Two-dimensional He⁺, 2.25 bohr off the centre of a cavity of radius 3, odd in x: a lower bound from the local energy, built term by term

An electron moves in the xz plane at distance a from a nucleus A of charge 2, fixed on the z axis at z = −1.125. Its distance from the point B on that axis at z = 1.125 is b, and a hard wall confines it to b ≤ 3. E is the lowest level that is odd in x. In atomic units
  H = −∇²/2 + V, with V = −2/a.
A large variational calculation gives E ≈ −0.28561 (computed). The task is to prove a lower bound without a basis set.

The configurations are |a − b| ≤ 2.25 ≤ a + b with b ≤ 3. Let c = (a² + b² − 5.0625)/(2ab), the cosine of the angle between the directions to A and B. The lowest state is unique and has no nodes beyond those that its symmetry forces, so it is χ times a function of a and b, where χ = x. As ∇²χ = 0, ∇²(χf) = χΔf, where Δf = ∇²f + 2∇χ·∇f/χ. Then
  |∇a|² = 1, |∇b|² = 1, ∇a·∇b = c, Δa = 3/a, Δb = 3/b.

The local energy of φ = χ exp(−S) is
  W = Hφ/φ = V + ΔS/2 − |∇S|²/2.
For any state ψ of this form, integration by parts gives ⟨ψ|H − W|ψ⟩ = ∫|∇ψ − ψ∇φ/φ|²/2 ≥ 0, so E ≥ inf W (Barta's inequality). Here S must be finite inside the region. It may have cusps, but no kink across a line, which would add a delta function to W. W is concave in the coefficients of S, so optimizing them is a convex problem with one constraint for each configuration, and only a few constraints are active. Adding a multiple of f to S changes W at the rate Δf/2 − ∇S·∇f. It can raise the best bound by at most its coefficient times the sum of these rates, weighted by the active constraints' Lagrange multipliers. Limits are for ε → 0⁺. Where W diverges, the constraint is that its leading coefficient is not negative, and the rates are those of that coefficient. The rates use the printed coefficients. Multipliers and optimized values are only computed. The multipliers add up to 1, apart from those where W diverges, and negligible ones are left out. “Proved” means that W ≥ the bound, with its denominators cleared, was verified rigorously for all configurations by Bernstein subdivision. Proved bounds are rounded down, and the gaps and their percentages come from the bounds and E as printed.

Start with S = αa + β ln(9 − b²), for which
  W = (3α − 4)/(2a) − α²/2 − 4β/(9 − b²) + 2αβbc/(9 − b²) − 2(β² + β)b²/(9 − b²)².
With β = −0.08 and α = 1.34, E ≥ −0.9 is proved, which leaves a gap of 0.61 to the computed E.
At the optimum, the active constraints are:
  (1) a = 4.25, b = 2 (on the axis, on the side of B): W = −α²/2 + 4αβ/5 − 8β²/25 + 6α/17 − 28β/25 − 8/17, multiplier 1
  (2) a = ε, b = 2.25 + ε (at A): εW → 3α/2 − 2, multiplier 0.7
Constraint (1) lies on a = 2.25 + b, where
  W = 2(3α − 4)/(9 + 4b) − 4β/(9 − b²) − 2βb²/(9 − b²)² − (α − 2βb/(9 − b²))²/2.

Each new term comes from a scan of simple ones, with constants sized from the variational wave function. Every candidate in turn is added, with all the coefficients roughly optimized, and one is picked by how much of the gap it closes, with a penalty for a long Δf. The other candidates shown are sampled afterwards, favouring those that gain, but leaving out any that beat it or nearly tie. Pairs of the candidates shown are tried too, though some may be skipped. A pair is kept only if it looks clearly better than those tried that include the term picked and have no tiny coefficient. The search also tries dropping a term that it added earlier, or changing any constant in it. These tries are reported only when they are adopted.

Round 1. About 40 candidates are tried for a term γf, including these:
  f = ln(1 + a²), Δf = 8/(1 + a²) − 4a²/(1 + a²)².
  f = ab, Δf = 3a/b + 3b/a + 2c. It makes εW → 27γ/8 at a = 2.25 + ε, b = ε, so on its own it needs γ ≥ 0.
  f = a², Δf = 8.
  f = a/(3 + b²), Δf = 3/(a(3 + b²)) − 8a/(3 + b²)² − 4bc/(3 + b²)² + 8ab²/(3 + b²)³.
  f = ln(10 + a²), Δf = 8/(10 + a²) − 4a²/(10 + a²)².
With all the coefficients optimized again:
  f | rates at (1), (2) | weighted sum | best γ | bound
  ln(1 + a²) | −0.52, 0 | −0.52 | no gain (meaning under about 1% of what is left to gain)
  ab | −3.9, 3.4 | −1.5 | no gain
  a² | −7.9, 0 | −7.9 | −0.099 | −0.66
  a/(3 + b²) | 0.11, 0.19 | 0.24 | 0.063 | −0.88
  ln(10 + a²) | −0.33, 0 | −0.33 | −1.8 | −0.64
Some of their pairs, including the one that looked best, as γf + δg:
  f | g | best γ, δ | bound
  ab | a² | 0.14, −0.10 | −0.58
  ln(1 + a²) | ln(10 + a²) | 0.35, −1.5 | −0.63
  ln(1 + a²) | a² | 0.26, −0.091 | −0.66
  ab | ln(10 + a²) | 0.020, −2.1 | −0.63
Keep ab and a², so that S = αa + β ln(9 − b²) + γab + δa².
With δ = −0.1, γ = 0.1, β = −0.4 and α = 1.27, E ≥ −0.59 is proved, which leaves a gap of 0.30.
At the optimum, the active constraints are:
  (1) a = 1.7, b = 2.2 (on the side of A): multiplier 0.76
  (2) a = 0.37, b = 2.62 (on the axis, on the side of A): multiplier 0.24
Constraint (2) lies on a = b − 2.25, where
  W = 3γ(4b − 9)/(8b) + γ + 4δ + 2(3α − 4)/(4b − 9) + 6γb/(4b − 9) − 4β/(9 − b²) − 2βb²/(9 − b²)² − (α + 0.25γ(4b − 9) + 0.5δ(4b − 9) + γb − 2βb/(9 − b²))²/2.

Round 2. About 35 candidates are tried for a term ηf, including these:
  f = b, Δf = 3/b.
  f = ln(11 − b²), Δf = −8/(11 − b²) − 4b²/(11 − b²)².
  f = b⁴/(2 + a), Δf = 24b²/(2 + a) − 3b⁴/(a(2 + a)²) − 8b³c/(2 + a)² + 2b⁴/(2 + a)³.
  f = a³b², Δf = 8a³ + 15ab² + 12a²bc.
With all the coefficients optimized again:
  f | rates at (1), (2) | weighted sum | best η | bound
  b | −0.32, −1.9 | −0.70 | −0.078 | −0.540
  ln(11 − b²) | −0.19, 1.4 | 0.19 | 0.72 | −0.484
  b⁴/(2 + a) | 4.3, −63 | −12 | −0.024 | −0.407
  a³b² | 16, 14 | 16 | no gain
Keep b⁴/(2 + a), so that S = αa + β ln(9 − b²) + γab + δa² + ηb⁴/(2 + a).
With η = −0.0236, δ = −0.06, γ = 0.03, β = −1 and α = 1.19, E ≥ −0.409 is proved, which leaves a gap of 0.12.
At the optimum, the active constraints are:
  (1) a = 1.1, b = 1.9 (on the side of A): multiplier 0.66
  (2) a = 3.2, b = 1.9 (on the side of B): multiplier 0.25
  (3) a = 0.38, b = 2.63 (on the axis, on the side of A): multiplier 0.09
  (4) a = 0.75, b = 3 − ε (at the wall, on the axis, on the side of A): ε²W → −β²/2 − β/2, multiplier 0.36

Round 3. About 35 candidates are tried for a term ζf, including these:
  f = b²/(2 + a), Δf = 8/(2 + a) − 3b²/(a(2 + a)²) − 4bc/(2 + a)² + 2b²/(2 + a)³.
  f = a/(3 + b²).
  f = b², Δf = 8.
  f = b⁴/(5 + a), Δf = 24b²/(5 + a) − 3b⁴/(a(5 + a)²) − 8b³c/(5 + a)² + 2b⁴/(5 + a)³.
  f = b.
  f = a³, Δf = 15a.
With all the coefficients optimized again:
  f | rates at (1), (2), (3), (4) | weighted sum | best ζ | bound
  b²/(2 + a) | 0.77, −0.14, −6.8, 0 | −0.14 | no gain
  a/(3 + b²) | 0.041, 0.033, 0.079, 0 | 0.042 | 0.58 | −0.388
  b² | 2.24, −0.972, −13.0, 0 | 0.065 | no gain
  b⁴/(5 + a) | 5.0, 0.81, −32, 0 | 0.62 | 0.14 | −0.371
  b | 0.33, −0.52, −2.7, 0 | −0.16 | −0.040 | −0.404
  a³ | 4.2, −18, 1.4, 0 | −1.6 | −0.0023 | −0.405
Keep b⁴/(5 + a), so that S = αa + β ln(9 − b²) + γab + δa² + ηb⁴/(2 + a) + ζb⁴/(5 + a).
With ζ = 0.13, η = −0.073, δ = −0.06, γ = 0.009, β = −0.836 and α = 1.238, E ≥ −0.374 is proved, which leaves a gap of 0.088.
At the optimum, the active constraints are:
  (1) a = 0.91, b = 1.84 (on the side of A): multiplier 0.63
  (2) a = 2.5, b = 1.16 (on the side of B): multiplier 0.21
  (3) a = 3.7, b = 2.4 (on the side of B): multiplier 0.09
  (4) a = 0.51, b = 2.76 (on the axis, on the side of A): multiplier 0.07

Round 4. About 35 candidates are tried for a term κf, including these:
  f = ln(9 + a² − b²), Δf = −81/(4(9 + a² − b²)²).
  f = b⁴/(0.5 + a), Δf = 24b²/(0.5 + a) − 3b⁴/(a(0.5 + a)²) − 8b³c/(0.5 + a)² + 2b⁴/(0.5 + a)³.
  f = a³b².
  f = b²/(0.5 + a), Δf = 8/(0.5 + a) − 3b²/(a(0.5 + a)²) − 4bc/(0.5 + a)² + 2b²/(0.5 + a)³.
  f = b⁶, Δf = 48b⁴.
  f = b.
  f = ln(1 + a²).
With all the coefficients optimized again:
  f | rates at (1), (2), (3), (4) | weighted sum | best κ | bound
  ln(9 + a² − b²) | −0.45, −0.32, −0.31, 8.6 | 0.22 | 0.16 | −0.346
  b⁴/(0.5 + a) | 30, 3.8, −9.9, −220 | 3.4 | 0.0038 | −0.363
  a³b² | 14, 54, −440, 3.9 | −19 | −0.00011 | −0.370
  b²/(0.5 + a) | 3.1, 0.80, −1.0, −7.0 | 1.5 | 0.017 | −0.351
  b⁶ | 250, 35, −190, −2900 | −55 | −0.00017 | −0.365
  b | 0.64, 0.60, −1.4, −4.0 | 0.12 | 0.020 | −0.370
  ln(1 + a²) | 0.62, −0.43, −0.84, −0.80 | 0.17 | 0.13 | −0.359
Keep ln(9 + a² − b²), so that S = αa + β ln(9 − b²) + γab + δa² + ηb⁴/(2 + a) + ζb⁴/(5 + a) + κ ln(9 + a² − b²).
With κ = 0.16, ζ = 0.1, η = −0.055, δ = −0.08, γ = 0.015, β = −0.96 and α = 1.21, E ≥ −0.348 is proved, which leaves a gap of 0.062.

In all, S = 1.21a − 0.96 ln(9 − b²) + 0.015ab − 0.08a² − 0.055b⁴/(2 + a) + 0.1b⁴/(5 + a) + 0.16 ln(9 + a² − b²)
gives E ≥ −0.348. The gap is 10% of the first one. Optimized, all the terms give −0.346, and leaving out one that was added earlier would give:
  without ab: −0.362
  without a²: −0.62
  without b⁴/(2 + a): −0.416
  without b⁴/(5 + a): −0.400